Weighted clusters for a compass-type model on the J₁–J₂–J₃ triangular lattice, K = (1, 0.3, 0.6)

Spins 1/2 with Pauli matrices σ = (X, Y, Z) sit on the infinite J₁–J₂–J₃ triangular lattice. Its 2D cell has one site (A), and A(1,0) is A shifted by (1,0) cells. Each cell's nine bonds form three symmetry classes:
class 1, K₁ = 1: x-bonds A–A(1,0), A–A(0,1), A–A(1,−1) (first neighbours, making a connected net)
class 2, K₂ = 0.3: y-bonds A–A(1,1), A–A(2,−1), A–A(1,−2) (second neighbours, making separate nets)
class 3, K₃ = 0.6: z-bonds A–A(2,0), A–A(0,2), A–A(2,−2) (third neighbours, making separate nets)
H = Σ K σᵞᵢσᵞⱼ counts each bond once. Here γ is the bond's own axis. Bound the ground-state energy per site, e.

Bounds are rounded outwards (lower ones down, upper ones up). Unless stated otherwise, gaps and percentages come from the printed numbers.

Let k₁, k₂, k₃ be the means of ⟨σᵞσᵞ⟩ over each class. Then e = 3k₁ + 0.9 k₂ + 1.8 k₃. A site's half of its bonds splits by axis into anticommuting sums, with norms (3, 0.9, 1.8) at A. Their squares add, so e ≥ −√(3² + 0.9² + 1.8²) ≥ −3.6125.

Any state bounds e from above. These repeat a unit along the given cell vectors, perhaps with commuting or disjoint gates on top, so that interval arithmetic can evaluate them on the infinite lattice.
optimized unit | repeated by | e ≤
three unentangled spins | (1,1) (1,−2) | −1.225 + 10⁻⁶
three spins with 27 commuting gates exp(−iθSᶻSᶻ), one a bond, in local axes | (1,1) (1,−2) | −1.3230
one 15-site cluster | (3,−3) (1,4) | −1.2862
one 16-site and one 2-site cluster joined by four 4-site gates | (4,−2) (1,4) | −1.3059

For Anderson's cluster bound, spread one cell's total couplings, 3 for k₁, 0.9 for k₂ and 1.8 for k₃, over the matching terms in a cluster, to make an operator W. Averaged over its symmetry copies, ⟨W⟩ = e in the ground state, so e ≥ λ for its lowest eigenvalue λ. The weights can be tuned, and other terms added with weights that cancel over equivalent places, since neither changes that average. These are six of 50 clusters tried with tuned weights, each the best trade-off of bound and simplicity in its size range, except III, picked as a weaker contrast:
I, a 5-site simplex: A, A(1,0), A(−1,0), A(0,−1), A(1,−2)
II, a 5-site simplex with two of its 28 neighbours: A, A(1,0), A(−1,0), A(0,−1), A(1,−1), A(0,−2), A(2,−2)
III, A with six of its 18 neighbours: A, A(1,0), A(−1,0), A(0,1), A(0,−1), A(1,−1), A(−1,1)
IV, a 5-site simplex with four of its 30 neighbours: A, A(1,0), A(−1,0), A(0,1), A(0,−1), A(1,−1), A(−1,1), A(1,1), A(−1,−1)
V, A with ten of its 18 neighbours: A, A(−1,0), A(0,−1), A(−1,1), A(1,0), A(0,1), A(1,−1), A(−1,−1), A(−2,1), A(1,−2), A(−1,2)
VI, a tetrahedron with ten of its 26 neighbours: A, A(1,0), A(0,1), A(1,1), A(2,−1), A(−1,2), A(2,0), A(1,−1), A(−1,1), A(0,2), A(−1,0), A(0,−1), A(2,1), A(1,2)

The table has certified lower bounds on e, with the number of free weights in brackets. The gap is from a row's best bound to the best trial state's energy, relative to that energy's magnitude, 1.3230.
cluster | sites | bonds by class | equal weights | tuned weights | added pair terms | added four-site terms | gap | seconds
I | 5 | 5+2+3 | −2.3664 | −2.0540 (3) | −2.0360 (9) | −2.0076 (15) | 52% | 0.1
II | 7 | 9+6+4 | −2.1857 | −1.7922 (8) | −1.7384 (24) | −1.6594 (165) | 25% | 1
III | 7 | 12+6+3 | −2.3084 | −2.2906 (1) | −2.2747 (3) | −2.2715 (6) | 72% | 0.2
IV | 9 | 16+8+7 | −1.9058 | −1.6885 (8) | −1.6374 (24) | not run | 24% | 0.5
V | 11 | 20+13+11 | −1.7893 | −1.5657 (22) | −1.5459 (75) | not run | 17% | 11
VI | 14 | 29+19+16 | −1.6667 | −1.5015 (17) | −1.4904 (66) | not run | 13% | 55
On VI, tuned weights close 48% of the gap from −1.6667 and added pair terms 3.2%. The 5 sites of I beat the 7 of III by 0.2639.

Number the sites of IV from 1 to 9. Each row's terms share its weight evenly.
for | terms | equal weight | mean in a ground state of that W | tuned weight
k₁ | 1–2, 1–3, 1–4, 1–5 | 0.75 | −0.673 | 0.8
k₁ | 1–6, 1–7 | 0.375 | 0.521 | 0.59
k₁ | 2–4, 3–5 | 0.375 | 0.448 | 0.38
k₁ | 2–6, 3–7, 4–7, 5–6 | 0.75 | −0.636 | 0.68
k₁ | 2–8, 3–9, 4–8, 5–9 | 0.75 | −0.553 | 0.55
k₂ | 1–8, 1–9 | 0.225 | −0.217 | 0.11
k₂ | 2–5, 3–4 | 0.225 | −0.273 | 0.18
k₂ | 2–7, 3–6, 4–6, 5–7 | 0.45 | −0.098 | 0.61
k₃ | 2–3, 4–5 | 18/35 | −0.475 | 0.23
k₃ | 6–7 | 9/35 | 0.326 | 0.51
k₃ | 6–8, 6–9, 7–8, 7–9 | 36/35 | −0.542 | 1.06
Equal weights let k₁ be −0.673 on 1–2 but 0.521 on the equivalent 1–6. Tuning gives these two terms the weights 0.20 and 0.30, and both means become −0.312 in a mixture of the tuned W's lowest states. With these rounded weights, interval Cholesky factorization proves W ≥ −1.6885, so e ≥ −1.6885.

That optimum still tells apart operators that the lattice makes equivalent. Added terms equalize the sets (a), (b) and (c) in turn, each the best of up to four tried, using six of the 16 further free weights.
set | added terms | mean just before its turn | weight
(a) | X₁X₈, X₁X₉ | 0.397 | −0.015
(a) | X₃X₄, X₂X₅ | 0.783 | 0.178
(a) | X₃X₆, X₄X₆, X₂X₇, X₅X₇ | 0.281 | −0.163
(b) | Z₁Z₈, Z₁Z₉ | 0.344 | 0.003
(b) | Z₃Z₄, Z₂Z₅ | 0.099 | −0.06
(b) | Z₃Z₆, Z₄Z₆, Z₂Z₇, Z₅Z₇ | 0.263 | 0.057
(c) | Y₂Y₃, Y₄Y₅ | 0.120 | 0.036
(c) | Y₆Y₇ | −0.017 | −0.026
(c) | Y₆Y₈, Y₇Y₈, Y₆Y₉, Y₇Y₉ | 0.006 | −0.01
The eleven earlier weights are now 0.803, 0.647, 0.252, 0.844, 0.454, 0.097, 0.202, 0.601, 0.14, 0.555, 1.105. With this rounding, W ≥ −1.6429, so e ≥ −1.6429, a gain of 0.0456. With unrounded weights, the three steps bring 84%, 11% and 5% of the gain. The table's −1.6374 comes from a separate certificate, with all 24 free weights tuned to seven decimals.

The best lower bound is the table's entry for VI with added pair terms, whose certificate isn't printed. So −1.4904 ≤ e ≤ −1.3230, which is 0.0980 to 0.2654 below the unentangled state's −1.225.
uncertified mean | optimum of cluster VI | best trial state | difference × coefficient in e
k₁ | −0.2989 | −0.2960 | 0.0087
k₂ | −0.1444 | −0.0533 | 0.0820
k₃ | −0.2575 | −0.2151 | 0.0763
The last column adds up to 0.1670, which differs from cluster VI's gap of 0.1674 owing to rounding.

Retuning cluster V, without added terms, at other values of K₂ gives these bounds, beside its uncertified means:
K₂ | e ≥ | k₁ | k₂ | k₃
−0.3 | −1.7005 | −0.29 | 0.44 | −0.24
−0.1 | −1.5009 | −0.31 | 0.19 | −0.29
0.1 | −1.4889 | −0.31 | −0.08 | −0.29
0.5 | −1.6816 | −0.29 | −0.22 | −0.26
0.7 | −1.8218 | −0.28 | −0.25 | −0.25
1.1 | −2.1378 | −0.26 | −0.28 | −0.24
Used as a trial state at another K₂, the original ground state has energy e + (3k₂)(K₂ − 0.3), which can't be below that row's bound. Since e ≤ −1.3230, K₂ = 1.1 gives k₂ ≥ (−2.1378 + 1.3230)/2.4 ≥ −0.340 and K₂ = −0.1 gives k₂ ≤ (−1.5009 + 1.3230)/(−1.2) ≤ 0.149.